Sums of squares for a spin-½ chain of period two with YYX and Z terms

Each cell n ∈ ℤ has two spins ½, with Pauli matrices (Xₙ, Yₙ, Zₙ) and (X′ₙ, Y′ₙ, Z′ₙ), and

H = Σₙ [−Y′ₙYₙ₊₁X′ₙ₊₁ − 0.25 YₙY′ₙXₙ₊₁ − Z′ₙ − Zₙ].

Bound the ground-state energy per cell, e, by writing H as a constant plus squares.

Bounds are rounded outwards (lower ones down, upper ones up). Gaps come from the printed numbers.

Term by term, e ≥ −3.25. Anticommuting terms do better, with a term shared among its translates where that helps: (−0.125Y₁Y′₁X₂ − 0.125Y₂Y′₂X₃ − Z₂)² = 1.03125 and (−0.5Y′₁Y₂X′₂ − 0.5Y′₂Y₃X′₃ − Z′₂)² = 1.5, so e ≥ −√1.03125 − √1.5 ≥ −2.241.

A square A†A has a nonnegative mean, and a Pauli string's lies in [−1, 1]. Write ≃ for equality once summed over translates.
A = 6 − 4Z₂ − 4Z′₂ + 2Z₂Z′₂ − 3Y′₁Y₂X′₂ − Y₂Y′₂X₃ has A†A = 82 − 64Z₂ − 64Z′₂ + 56Z₂Z′₂ − 12Y′₁X₂Y′₂ − 36Y′₁Y₂X′₂ + 4X₂X′₂X₃ − 12Y₂Y′₂X₃ ≃ 82 − 64Z₁ − 64Z′₁ + 56Z₁Z′₁ + 4X₁X′₁X₂ − 12Y₁Y′₁X₂ − 12Y′₁X₂Y′₂ − 36Y′₁Y₂X′₂.
B = 7Y′₁ − 6iZ₁X′₁ + 3X₂Y′₂ − 5Y₂X′₂ has B†B = 119 − 84Z₁Z′₁ − 30Z₂Z′₂ + 42Y′₁X₂Y′₂ − 70Y′₁Y₂X′₂ ≃ 119 − 114Z₁Z′₁ + 42Y′₁X₂Y′₂ − 70Y′₁Y₂X′₂.
C = 5Y′₁ − 5iZ₁X′₁ − 2Y₂X′₂ − Y₁X₂ has C†C = 55 − 50Z₁Z′₁ − 10X₁X′₁X₂ − 10Y₁Y′₁X₂ − 20Y′₁Y₂X′₂.
The summand of H is then ≃ 0.0156 A†A + 0.0045 B†B + 0.0062 C†C − 2.1557 − 0.0016 Z₁ − 0.0016 Z′₁ − 0.0506 Z₁Z′₁ − 0.0004 X₁X′₁X₂ − 0.0008 Y₁Y′₁X₂ − 0.0018 Y′₁X₂Y′₂ + 0.0006 Y′₁Y₂X′₂, so e ≥ −2.2131, after subtracting the sizes of the leftover strings.

Matrix-product states of bond dimension χ give e ≤ −2.1547 (χ = 2), −2.16425 (χ = 4) and −2.16427 (χ = 8 to 32). From its unrounded means, the best has ⟨A†A⟩ = 1.44, ⟨B†B⟩ = 2.33 and ⟨C†C⟩ = 1.61. With their weights these contribute 0.0225 + 0.0105 + 0.0100 = 0.0430 to its excess of about 0.0488 over −2.2131, and the leftover strings the rest. The best product state found has −2.00000, which puts the correlation energy at about 0.16427. Gaps to −2.16427 below are fractions of that.

A semidefinite program finds the best squares built from all strings, of limited length, in a window of sites (ordered 1, 1′, 2, …), with leftover terms of H bounded by their size:

most factors | most sites spanned | window | strings | e ≥ | gap | time
1 | 1 | 4 | 13 | −3.25 | 661% | 0.02 s
1 | 1 | 12 | 37 | −3.25 | 661% | 0.02 s
2 | 2 | 4 | 40 | −2.219 | 33% | 0.03 s
2 | 2 | 10 | 112 | −2.1700 | 3.5% | 0.1 s
2 | 3 | 6 | 100 | −2.1671 | 1.7% | 0.07 s
3 | 3 | 4 | 112 | −2.219 | 33% | 0.06 s
3 | 3 | 6 | 208 | −2.16508 | 0.49% | 0.3 s
2 | 3 | 10 | 184 | −2.1653 | 0.63% | 0.4 s
3 | 3 | 8 | 304 | −2.16439 | 0.073% | 2 s
3 | 4 | 6 | 397 | −2.16507 | 0.49% | 1 s
4 | 4 | 6 | 640 | −2.16507 | 0.49% | 3 s

So −2.16439 ≤ e ≤ −2.16427. The lower bound comes from the row (3, 3, 8), by a separate certificate that is not printed.

uncertified mean | best row's optimum | trial state
Y′ₙYₙ₊₁X′ₙ₊₁ | 0.288 | 0.288
YₙY′ₙXₙ₊₁ | 0.076 | 0.075
Z′ₙ | 0.908 | 0.908
Zₙ | 0.949 | 0.950
ZₙZ′ₙ | 0.953 | 0.953
XₙX′ₙXₙ₊₁ | −0.076 | −0.075
Y′ₙXₙ₊₁Y′ₙ₊₁ | 0.288 | 0.288